Building the Kantorovich potential of five electrons on 7 sites of a face-centred cubic lattice

A finite lattice model has five electrons, at most two per site. With coordinates in units of 1/√2, the sites are A (3,3,0), B (3,2,1), C (0,0,2), D (1,1,2), E (3,1,2), F (2,2,2), G (3,3,2). The Coulomb pair energy 100/r is rounded to w = 100, 71, 58, 50, 45, 41, 38, 33, 30 at squared distances r² = 1, 2, 3, 4, 5, 6, 7, 9, 11. A pair on one site has w = 150. The mean occupations are ρ = A 1.35, B 0.75, C 0.15, D 0.25, E 0.35, F 0.5, G 1.65. A plan is a mixture of configurations (lists of occupied sites) with these means, and V is the least mean repulsion of any plan. No quantum state with these occupations has less.

The pair energies are
    A   B   C   D   E   F   G
A 150 100  30  41  50  58  71
B     150  38  58 100 100 100
C         150 100  45  50  33
D             150  71 100  50
E                 150 100  71
F                     150 100
G                         150

Given any potential u on the sites, call a configuration's repulsion minus its sum of u its net energy. If c is the lowest of the 266 net energies, averaging gives V ≥ c + Σ u_i ρ_i. Start from the Hartree potential Σ_j w_ij ρ_j, rounded: u = A 456, B 518, C 212, D 309, E 387, F 461, G 511. The lowest is ABDGG, with c = 791 − 456 − 518 − 309 − 511 − 511 = −1514, so V ≥ −1514 + 2322.25 = 808.25.

If every lowest configuration has at most k electrons in a set S, but ρ(S) > k, raising u on S by δ gains δ(ρ(S) − k), until a fuller configuration ties. Each step scans many sets for an S with a large gain. It lists the configurations that are lowest, then one that ties with them soonest and its present net energy.
1. S = AC has ρ = 1.5 but gets 1 from ABDGG. AAEGG has 2 there, at 826 − 456 − 456 − 387 − 511 − 511 = −1495, so δ = 19. Now u = (475, 518, 231, 309, 387, 461, 511), c = −1533, V ≥ 817.75.
2. S = BCE has ρ = 1.25 but gets at most 1 from AAEGG, AAFGG, ABDGG. ABCGG has 2 there, at 726 − 475 − 518 − 231 − 511 − 511 = −1520, so δ = 13. Now u = (475, 531, 244, 309, 400, 461, 511), c = −1546, V ≥ 821.
3. S = FG has ρ = 2.15 but gets 2 from AAEGG, ABCGG, ABDGG. ABFGG has 3 there, at 950 − 475 − 531 − 461 − 511 − 511 = −1539, so δ = 7. Now u = (475, 531, 244, 309, 400, 468, 518), c = −1560, V ≥ 822.05.
4. S = CDEF has ρ = 1.25 but gets 1 from AAEGG, ABCGG, ABDGG, ABFGG. AAEFG has 2 there, at 779 − 475 − 475 − 400 − 468 − 518 = −1557, so δ = 3. Now u = (475, 531, 247, 312, 403, 471, 518), c = −1563, V ≥ 822.8.
5. S = BE has ρ = 1.1 but gets 1 from AAEFG, AAEGG, ABCGG, ABDGG, ABFGG. ABEGG has 2 there, at 884 − 475 − 531 − 403 − 518 − 518 = −1561, so δ = 2. Now u = (475, 533, 247, 312, 405, 471, 518), c = −1565, V ≥ 823.
6. S = AB has ρ = 2.1 but gets 2 from AAEFG, AAEGG, ABCGG, ABDGG, ABEGG, ABFGG. AABFG has 3 there, at 908 − 475 − 475 − 533 − 471 − 518 = −1564, so δ = 1. Now u = (476, 534, 247, 312, 405, 471, 518), c = −1567, V ≥ 823.1.

The lowest configurations can now be mixed into ρ, and such a plan attains the bound:
probability | configuration | repulsion | sum of u
0.25 | AAEFG | 150 + 50 + 58 + 71 + 50 + 58 + 71 + 100 + 71 + 100 = 779 | 2346
0.25 | ABDGG | 100 + 41 + 71 + 71 + 58 + 100 + 100 + 50 + 50 + 150 = 791 | 2358
0.15 | ABCGG | 100 + 30 + 71 + 71 + 38 + 100 + 100 + 33 + 33 + 150 = 726 | 2293
0.15 | ABFGG | 100 + 58 + 71 + 71 + 100 + 100 + 100 + 100 + 100 + 150 = 950 | 2517
0.1 | AABFG | 150 + 100 + 58 + 71 + 100 + 58 + 71 + 100 + 100 + 100 = 908 | 2475
0.1 | ABEGG | 100 + 50 + 71 + 71 + 100 + 100 + 100 + 71 + 71 + 150 = 884 | 2451
Hence V = 0.25·779 + 0.25·791 + 0.15·726 + 0.15·950 + 0.1·908 + 0.1·884 = 823.1, which is 337.39 below the mean field, ½Σ_ij w_ij ρ_i ρ_j ≈ 1160.49. Relative to that 337.39, the gap was 4.4% initially, 1.6% after step 1, 0.31% after step 3 and 0.030% after step 5.